Sobolev-type inequalities for a Coulomb-plus-linear potential in two dimensions

(a) A particle in two dimensions has H = −∇² + V with V = r/4 − 6/r (ħ²/2m = 1). E₀ is its lowest energy with angular momentum ℓ = 3. Bound E₀ from below by integrals over the classically allowed region.
(b) As in (a), with V = r/2 − 6/r.
(c) As in (a), with V = 2r − 6/r.

Bounds are rounded outwards (lower ones down, upper ones up), and integrals are rounded up. Gaps and percentages come from the rounded numbers as printed.

(a) Writing ψ = r³e^(3iθ)f(r) makes f a radial function in 8 dimensions, with ∇²f = f″ + 7f′/r and weight r⁷.

On the line, a well −v binds with energy at most κ², where κ^(2p − 1) = Cₚ∫vᵖ, C₁ = 1/2, C₂ = 3/16 and C₃ = 5/36 (Keller's sharp form of Sobolev's inequality). In the variable ln r, H ≥ μ says that the well r²(μ − V) binds with κ ≤ 3. V increases, so for μ = V(R) it is enough that Cₚ∫r^(2p − 1)(μ − V)ᵖ dr over (0, R) is at most 3^(2p − 1).

With r = Rs, μ − V = a(1 − s) + b(1/s − 1), where a = R/4 and b = 6/R. Let Iₚ = ∫r^(2p − 1)(μ − V)ᵖ over (0, R).

I₁ = R²(a/6 + b/2) = R³/24 + 3R. At R = 1.9, with each term rounded up, that is at most 0.286 + 5.7 = 5.986, within the allowed 6, so E₀ ≥ (1/4)·1.9 − 6/1.9 = −2039/760 > −2.683.

I₂ = R⁴(a²/60 + ab/15 + b²/12) = R⁶/960 + R⁴/10 + 3R². At R = 4.85, with each term rounded up, that is at most 13.6 + 55.4 + 70.6 = 139.6, within the allowed 144, so E₀ ≥ (1/4)·4.85 − 6/4.85 = −191/7760 > −0.025.

I₃ = R⁶(a³/504 + 3a²b/280 + 3ab²/140 + b³/60) = R⁹/32256 + 9R⁷/2240 + 27R⁵/140 + 18R³/5. At R = 5.2, with each term rounded up, that is at most 87 + 414 + 734 + 507 = 1742, within the allowed 8748/5, so E₀ ≥ (1/4)·5.2 − 6/5.2 = 19/130 > 0.146.

Upper bound. The mean energy of any trial state is at least E₀. Take f = φ = r^(7/8) e^(−3r/2), so that f′/φ = 7/(8r) − 3/2. Averaging over the normalized φ², ⟨rⁿ⁺¹⟩/⟨rⁿ⟩ = (4n + 39)/12, so ⟨1/r²⟩ = 144/1085, ⟨1/r⟩ = 12/35 and ⟨r⟩ = 13/4. Then
  kinetic = ⟨9/4 − 21/(8r) + 49/(64r²)⟩ = 9/4 − 9/10 + 63/620 = 45/31
  potential = ⟨r/4 − 6/r⟩ = 13/16 − 72/35 = −697/560
and E₀ ≤ 45/31 − 697/560 = 3593/17360 < 0.207.

So 0.146 ≤ E₀ ≤ 0.207, a gap of 4.3% of the kinetic energy (1.43). Numerically (uncertified) E₀ ≈ 0.2048. On the same scale the lower bounds −2.683, −0.025 and 0.146 miss it by 202%, 16% and 4.1%, and the upper by 0.15%.

(b) With r = Rs, μ − V = a(1 − s) + b(1/s − 1), where a = R/2 and b = 6/R.

I₁ = R²(a/6 + b/2) = R³/12 + 3R. At R = 1.8, with each term rounded up, that is at most 0.486 + 5.4 = 5.886, within the allowed 6, so E₀ ≥ (1/2)·1.8 − 6/1.8 = −73/30 > −2.434.

I₂ = R⁴(a²/60 + ab/15 + b²/12) = R⁶/240 + R⁴/5 + 3R². At R = 4.24, with each term rounded up, that is at most 24.3 + 64.7 + 54 = 143, within the allowed 144, so E₀ ≥ (1/2)·4.24 − 6/4.24 = 934/1325 > 0.704.

I₃ = R⁶(a³/504 + 3a²b/280 + 3ab²/140 + b³/60) = R⁹/4032 + 9R⁷/560 + 27R⁵/70 + 18R³/5. At R = 4.45, with each term rounded up, that is at most 170 + 556 + 674 + 318 = 1718, within the allowed 8748/5, so E₀ ≥ (1/2)·4.45 − 6/4.45 = 3121/3560 > 0.876.

Upper bound. Take f = φ = r e^(−7r/4), so that f′/φ = 1/r − 7/4. Averaging over the normalized φ², ⟨rⁿ⁺¹⟩/⟨rⁿ⟩ = 2(n + 10)/7, so ⟨1/r²⟩ = 49/288, ⟨1/r⟩ = 7/18 and ⟨r⟩ = 20/7. Then
  kinetic = ⟨49/16 − 7/(2r) + 1/r²⟩ = 49/16 − 49/36 + 49/288 = 539/288
  potential = ⟨r/2 − 6/r⟩ = 10/7 − 7/3 = −19/21
and E₀ ≤ 539/288 − 19/21 = 1949/2016 < 0.967.

So 0.876 ≤ E₀ ≤ 0.967, a gap of 4.8% of the kinetic energy (1.88). Numerically (uncertified) E₀ ≈ 0.9635. On the same scale the lower bounds −2.434, 0.704 and 0.876 miss it by 181%, 14% and 4.7%, and the upper by 0.19%.

(c) With r = Rs, μ − V = a(1 − s) + b(1/s − 1), where a = 2R and b = 6/R.

I₁ = R²(a/6 + b/2) = R³/3 + 3R. At R = 1.5, with each term rounded up, that is at most 1.125 + 4.5 = 5.625, within the allowed 6, so E₀ ≥ 2·1.5 − 6/1.5 = −1.

I₂ = R⁴(a²/60 + ab/15 + b²/12) = R⁶/15 + 4R⁴/5 + 3R². At R = 3, with each term rounded up, that is at most 48.6 + 64.8 + 27 = 140.4, within the allowed 144, so E₀ ≥ 2·3 − 6/3 = 4.

I₃ = R⁶(a³/504 + 3a²b/280 + 3ab²/140 + b³/60) = R⁹/63 + 9R⁷/35 + 54R⁵/35 + 18R³/5. At R = 3.11, with each term rounded up, that is at most 433 + 724 + 449 + 109 = 1715, within the allowed 8748/5, so E₀ ≥ 2·3.11 − 6/3.11 = 66721/15550 > 4.290.

Upper bound. Take f = φ = r^(3/2) e^(−11r/4), so that f′/φ = 3/(2r) − 11/4. Averaging over the normalized φ², ⟨rⁿ⁺¹⟩/⟨rⁿ⟩ = 2(n + 11)/11, so ⟨1/r²⟩ = 121/360, ⟨1/r⟩ = 11/20 and ⟨r⟩ = 2. Then
  kinetic = ⟨121/16 − 33/(4r) + 9/(4r²)⟩ = 121/16 − 363/80 + 121/160 = 121/32
  potential = ⟨2r − 6/r⟩ = 4 − 33/10 = 7/10
and E₀ ≤ 121/32 + 7/10 = 717/160 < 4.482.

So 4.290 ≤ E₀ ≤ 4.482, a gap of 5.2% of the kinetic energy (3.66). Numerically (uncertified) E₀ ≈ 4.4688. On the same scale the lower bounds −1.000, 4.000 and 4.290 miss it by 149%, 13% and 4.9%, and the upper by 0.36%.